The order of the low levels of BeLiHe⁷⁺ (isosceles triangle with apex angle 90°, R = 0.8 bohr)

Two electrons move in the continuum around fixed nuclei: Be and He are each a distance R from Li, at an angle of 90°, where R = 0.8. In atomic units Ĥ = h₁ + h₂ + 1/r₁₂, with h = −∇²/2 − 4/r_Be − 3/r_Li − 2/r_He. Energies omit the nuclear repulsion, 6/0.8 + 12/0.8 + 8/1.1314 ≈ 29.571. The point group is Cs, with Be at (0.48, 0, 0), Li at (−0.26, −0.30, 0) and He at (−0.56, 0.45, 0). Levels are numbered 1¹A′, 2¹A′, … in each sector. How much of their order can be proved?

Bounds are rounded outwards (lower ones down, upper ones up). Gaps come from the printed numbers.

The states of h below −1.98 are counted by the eigenvalues above 1 of its Birman–Schwinger kernel. Expanding that in 1950 Sturmians, with a bound on the rest, shows that eigenvalue number 30 is at most 0.964, so there are only 29: 19×a′ + 10×a″. Gaussian orbitals |i⟩ approximate those, and 5×a′ + 3×a″ more allow for correlation. Bounds on their residuals prove h ≥ Σ eᵢ|i⟩⟨i| − 1.98(1 − P), where P projects on all 37. These are the main ones used below, with their radius about the centre of charge, their mean inverse distance from each kind of centre (which shows where they sit) and their e:

orbital | √⟨r²⟩ | ⟨1/r_Be⟩ | ⟨1/r_Li⟩ | ⟨1/r_He⟩ | e
1a′ | 0.562 | 3.39 | 1.81 | 1.05 | −14.096
2a′ | 0.662 | 2.08 | 2.64 | 1.38 | −10.707
3a′ | 0.858 | 1.09 | 1.55 | 2.04 | −7.907
1a″ | 0.932 | 1.25 | 1.23 | 0.98 | −6.678
4a′ | 1.2 | 1.11 | 1.10 | 0.92 | −5.610
5a′ | 1.2 | 1.22 | 0.88 | 1.09 | −5.080

Without repulsion a configuration has its bare energy, the sum of its e. A state with an electron outside P is only known to lie above −14.096 − 1.98 = −16.076, a ceiling on every bound from these orbitals. Bazley's projection restores part of the repulsion: by Cauchy–Schwarz, 1/r₁₂ is at least the operator that is (Q r₁₂ Q)⁻¹ on a set Q of configurations and 0 elsewhere, so that replacement lowers every level. Here Q holds all 1369 products, and the true Ĥ in the same space gives upper bounds (19 s). Each gap is relative to the level's distance below the one-electron ion at −14.084.

level | leading configuration (uncertified) | its bare energy | lower | upper | gap
1¹A′ | (1a′)² 97% | −14.096 − 14.096 = −28.192 | −26.318 | −26.163 | 1.3%
1³A′ | 1a′ 2a′ over 99% | −14.096 − 10.707 = −24.803 | −23.661 | −23.621 | 0.42%
2¹A′ | 1a′ 2a′ 96% | −14.096 − 10.707 = −24.803 | −22.946 | −22.730 | 2.5%
2³A′ | 1a′ 3a′ over 99% | −14.096 − 7.907 = −22.003 | −20.992 | −20.939 | 0.77%
3¹A′ | 1a′ 3a′ 97% | −14.096 − 7.907 = −22.003 | −20.847 | −20.743 | 1.6%
4¹A′ | (2a′)² 96% | −10.707 − 10.707 = −21.414 | −19.899 | −19.759 | 2.5%
1³A″ | 1a′ 1a″ 99% | −14.096 − 6.678 = −20.774 | −19.714 | −19.679 | 0.63%
1¹A″ | 1a′ 1a″ 97% | −14.096 − 6.678 = −20.774 | −19.560 | −19.486 | 1.4%
3³A′ | 1a′ 4a′ 97% | −14.096 − 5.610 = −19.706 | −18.801 | −18.766 | 0.75%
5¹A′ | 1a′ 4a′ 95% | −14.096 − 5.610 = −19.706 | −18.688 | −18.611 | 1.7%
4³A′ | 1a′ 5a′ 96% | −14.096 − 5.080 = −19.176 | −18.300 | −18.252 | 1.2%

The same calculation puts every other level at −18.222 or above, so exactly 6·1 + 5·3 = 21 states lie lower, counting each level's spin and spatial degeneracy. The proved order is 1¹A′ < 1³A′ < 2¹A′ < 2³A′ < 3¹A′ < 4¹A′ < 1³A″ < 1¹A″ < 3³A′ < 5¹A′ < 4³A′.

Separate Temple–Lehmann bounds with correlated Gaussians narrow 1¹A′ to [−26.172638, −26.172373], 1³A′ to [−23.624170, −23.623801] and 1³A″ to [−19.68351, −19.68177].

Where one configuration makes up at least half of both a triplet and a singlet of the same symmetry, the best of these enclosures test Hund's rule. The means are those of the pure configuration in each spin:

configuration | levels | ⟨r₁₂⟩ | ⟨1/r₁₂⟩ | singlet − triplet | lower level
1a′ 2a′ | 1³A′, 2¹A′ | 0.959, 0.670 | 1.18, 2.12 | [0.677801, 0.894170] | triplet
1a′ 3a′ | 2³A′, 3¹A′ | 1.08, 0.980 | 1.06, 1.30 | [0.092, 0.249] | triplet
1a′ 1a″ | 1³A″, 1¹A″ | 1.05, 0.943 | 1.11, 1.36 | [0.12177, 0.19751] | triplet
1a′ 4a′ | 3³A′, 5¹A′ | 1.24, 1.19 | 0.964, 1.17 | [0.078, 0.190] | triplet